A local average in the attractive lattice gas on the bilayer trellis lattice

The infinite bilayer trellis lattice has sites A, B, C and D in each cell (x,y). The bonds are A–A(1,0), A–B, A–C, A–C(−1,0), A–C(0,−1), B–B(1,0), B–D, B–D(−1,0), B–D(0,−1), C–C(1,0), C–D, D–D(1,0) and their translates, where a bare letter means cell 0. Each site holds n = 0 or 1 particles. The Boltzmann weight has a factor (4/3)^(nᵢnⱼ) for each bond and (1/3)^nᵢ for each site. Bound ⟨nᵢ⟩ on site C, averaged over the lattice's symmetries, in any periodic Gibbs state.

Bounds are rounded outwards (lower ones down, upper ones up), and the gaps between them come from the printed numbers.

Averaging over lattice symmetries keeps a state Gibbs. In a Gibbs state any finite set of free sites has Boltzmann probabilities given its boundary (the Dobrushin–Lanford–Ruelle equations), but the boundary's distribution is unknown. So any quantity's average lies between its least and greatest conditional mean, and terms that average to zero by symmetry may be added to it first. The tables give these conditional means, with one boundary state for each distinct row of means, and in each ⟨X⟩ is the wanted average.

Let site 0 = A be free, with the boundary 1 = A(1,0), 2 = A(−1,0), 3 = B, 4 = C, 5 = C(−1,0), 6 = C(0,−1). Take X = n₀ and Y = (n₁ + n₂ + n₃ + n₄ + n₅ + n₆)/6. By symmetry ⟨X⟩ = ⟨Y⟩.
boundary | odds 0:1 | X | Y | X + (5/7)(X − Y) | X + (39/58)(X − Y)
000000 | 3:1 | 1/4 | 0 | 0.429 | 97/232
000001 | 9:4 | 4/13 | 1/6 | 0.408 | 0.403
000011 | 27:16 | 16/43 | 1/3 | 0.400 | 0.398
000111 | 81:64 | 64/145 | 1/2 | 811/2030 | 0.402
001111 | 243:256 | 256/499 | 2/3 | 0.403 | 0.410
011111 | 729:1024 | 0.5841 | 5/6 | 0.406 | 0.417
111111 | 2187:4096 | 0.652 | 1 | 0.403 | 0.418
X + (5/7)(X − Y) is least at 000111, so ⟨X⟩ ≥ 811/2030. X + (39/58)(X − Y) is greatest at 000000, so ⟨X⟩ ≤ 97/232.

Using every such identity gives a linear program for the boundary states' probabilities. Each row below adds one set of free sites, which replaces any that it contains. Gaps are relative to |⟨nᵢ⟩|, which is 0.404 at the last row's midpoint.
region added | unknowns | ⟨nᵢ⟩ ≥ | ⟨nᵢ⟩ ≤ | gap | time
each single site | 40 | 0.399 | 0.414 | 3.7% | 0.03 s
C(−1,0), A | 136 | 0.401 | 0.412 | 2.7% | 0.03 s
A, A(1,0) | 408 | 0.4023 | 0.4065 | 1.0% | 0.2 s
A, B | 696 | 0.4027 | 0.4052 | 0.62% | 0.8 s
A, C, A(1,0) | 832 | 0.4029 | 0.4052 | 0.57% | 1 s
C(−1,0), D(−1,0), A, B | 1,616 | 0.4031 | 0.4048 | 0.42% | 6 s

In row 3, the range is [0.2653, 0.6267] from one region and its own symmetries alone, [0.3996, 0.4154] with identities between single sites and [0.4019, 0.4071] with those between pairs. The largest shifts, in total variation, that each neighbour alone can cause in a site's distribution sum to as much as 6×0.0716 ≈ 0.430, so Dobrushin's criterion proves the Gibbs state unique. With the weight (4/3)^(nᵢnⱼ) changed to w^(nᵢnⱼ), row 3 gives [0.2818, 0.2822] at w = 11/10, [0.3232, 0.3249] at w = 6/5, [0.7331, 0.7676] at w = 5/3 and [0.9855, 0.9864] at w = 5/2.